Weighted cluster bounds for the Kondo lattice model on the kagome lattice at n = 1

Spin-½ electrons move on an infinite two-dimensional lattice with sites A, B and C in each cell. Each site i also has a localized spin ½, labelled i′. Each cell's bonds, with the far end's cell offset in brackets, are A–B, A–C, B–C, B–A(1,0), C–A(0,1), B–C(1,−1). Each site has four bonds.

  H = −Σ_bonds t T_ij + Σ_sites J_K S_i·S_i′,

with T_ij = Σ_σ (c†_iσ c_jσ + h.c.), n_i = n_i↑ + n_i↓ and S_i the spin at i. Here t = 1 and J_K = 1. There is n = 1 electron per site, and e is the ground-state energy per site. How well do clusters of 2 to 5 sites, and stars, bound e from below?

Bounds are rounded outwards (lower ones down, upper ones up), and levels are rounded down unless marked “about”. Unless stated otherwise, gaps and percentages come from the printed numbers.

Single bonds. Sharing each site's terms equally among its bonds writes H as a sum of two-site operators h.
  6 per cell: h = −T_12 + 0.25(S_1·S_1′ + S_2·S_2′). With N = 0 to 4 electrons the lowest levels are 0, −0.0625 − 0.125√73 ≥ −1.1306, −2.0134, −0.0625 − 0.125√73 ≥ −1.1306 and 0.
A bond holds N = 2 on average, and that level lies on the levels' lower convex hull, so e ≥ 2 × [−2.0134] = −4.0268.

Stars. Give each site its own terms and half of each of its bonds. Its neighbours then enter through a single orbital 2, with hopping ½√(Σt²).
  Σt² = 4 × 1², so h = −T_12 + S_1·S_1′, with lowest levels 0, −0.375 − 0.125√73 ≥ −1.4431, −2.0610, −0.375 − 0.125√73 ≥ −1.4431 and 0 for N = 0 to 4.
So e ≥ 3 × (−2.0610)/3 = −2.0610.

Upper bounds come from trial states. Uncorrelated sites, filled at random so as to minimize just the on-site terms, have energy −0.75. A Fermi sea among frozen local spins (a net spin of 0.06 per site) gives e ≤ −1.7433. Separate strips holding 5/6 of the bonds, in matrix-product states of bond dimension 50, give e ≤ −1.6211. A gap is the distance from a lower bound to −1.7433, relative to the energy −0.75 + 1.7433 = 0.9933 gained over the uncorrelated sites.

Anderson's clusters. Averaging a ground state over the lattice's symmetries keeps its energy and gives equivalent terms equal means. All sites are equivalent. So if a cluster operator h has the same total coefficient, for each type of term, as one cell of H − μ Σ n_i, then 3e − 3μ = ⟨h⟩, which is at least the lowest level λ of h over all sectors of particle number and Sᶻ. Each bound has its own best μ, and a cluster's means refer to a mixture of the lowest states of h with the right density. The table gives the lower bound on e when each total is shared equally, and when the shares are optimized. Sites are named by position, so B10 is site B of cell (1,0).
row | sites | shape | bonds | largest sector | equal weights | optimized | gap | seconds
(a) | A00 B00 C00 | triangle | 3 | 56 | −2.2861 | −2.2861 | 55% | <0.1
(b) | A00 B00 C00 A01 | triangle, one dangling site | 4 | 346 | −2.5229 | −2.2041 | 46% | 0.3
(c) | A01 B01 C01 C10 A11 | two triangles | 6 | 2252 | −2.1992 | −2.0610 | 32% | 3
With equal weights (b) loses to some smaller cluster.

Number the sites as listed, from 1. Row (b) has bonds 12 13 23 34. Its optimized weights, at μ = 1.13, round to
  h = −1.34 T_12 − 3.96(T_13 + T_23)/2 − 0.7 T_34 + 0.81(S_1·S_1′ + S_2·S_2′)/2 + 2.08 S_3·S_3′ + 0.11 S_4·S_4′ − 2.32(n_1 + n_2)/2 − 1.15 n_3 + 0.08 n_4.
With 0, 1, 2, … electrons the lowest levels are about 0.00, −5.46, −9.60, −9.988, −10.004, −9.989, −9.61, −9.06, −6.78. The proved minimum gives e ≥ [−10.0039 + 1.13 × 3]/3 ≥ −2.2047. A separate certificate, not shown, has less rounded coefficients, and its own minimum over all particle numbers gives −2.2041.

Row (c) has bonds 12 13 23 24 25 45. In its certificate, at μ = 0, h is the sum over rows of the coefficient times the average of the operators.
operators | equal share | mean at equal shares (uncertified) | optimized coefficient, rounded
T_ij, total −6:
  T_12, T_23, T_24, T_25 | 2/3 | 0.92 | −6
  T_13, T_45 | 1/3 | 1.12 | 0
S_i·S_i′, total 3:
  S_1·S_1′, S_3·S_3′, S_4·S_4′, S_5·S_5′ | 4/5 | −0.26 | 0
  S_2·S_2′ | 1/5 | −0.10 | 3
The levels are about 0.00, −4.33, −6.183, −6.183, −6.183, −6.183, −6.183, −6.183, −6.183, −4.33, 0.00. The proved minimum gives e ≥ −6.1829/3 ≥ −2.0610. Equal weights let ⟨T_13⟩ exceed ⟨T_12⟩ by 0.20, and the optimum brings both to about 0.96.

Reweighting (c) gains 0.1382, or 30% of its gap at equal weights. By the unrounded bounds of separate runs, reweighting only S_i·S_i′ gives 18% of that gain, only T_ij gives 13% and only n_i gives 11%. Reweighting all but S_i·S_i′ gives 23%, all but T_ij gives 21% and all but n_i gives over 99%.

The gap 0.3177 of (c) splits among the terms of H by the difference of their uncertified means:
term | coefficient per site | mean in the bound | in the best trial state | part of the gap
T_ij | −2 | 0.9615 | 0.8569 | 0.209
S_i·S_i′ | 1 | −0.1381 | −0.0295 | 0.109

Result: −2.0610 ≤ e ≤ −1.7433, a gap of 32%. The lower bound comes from the stars, as worked above.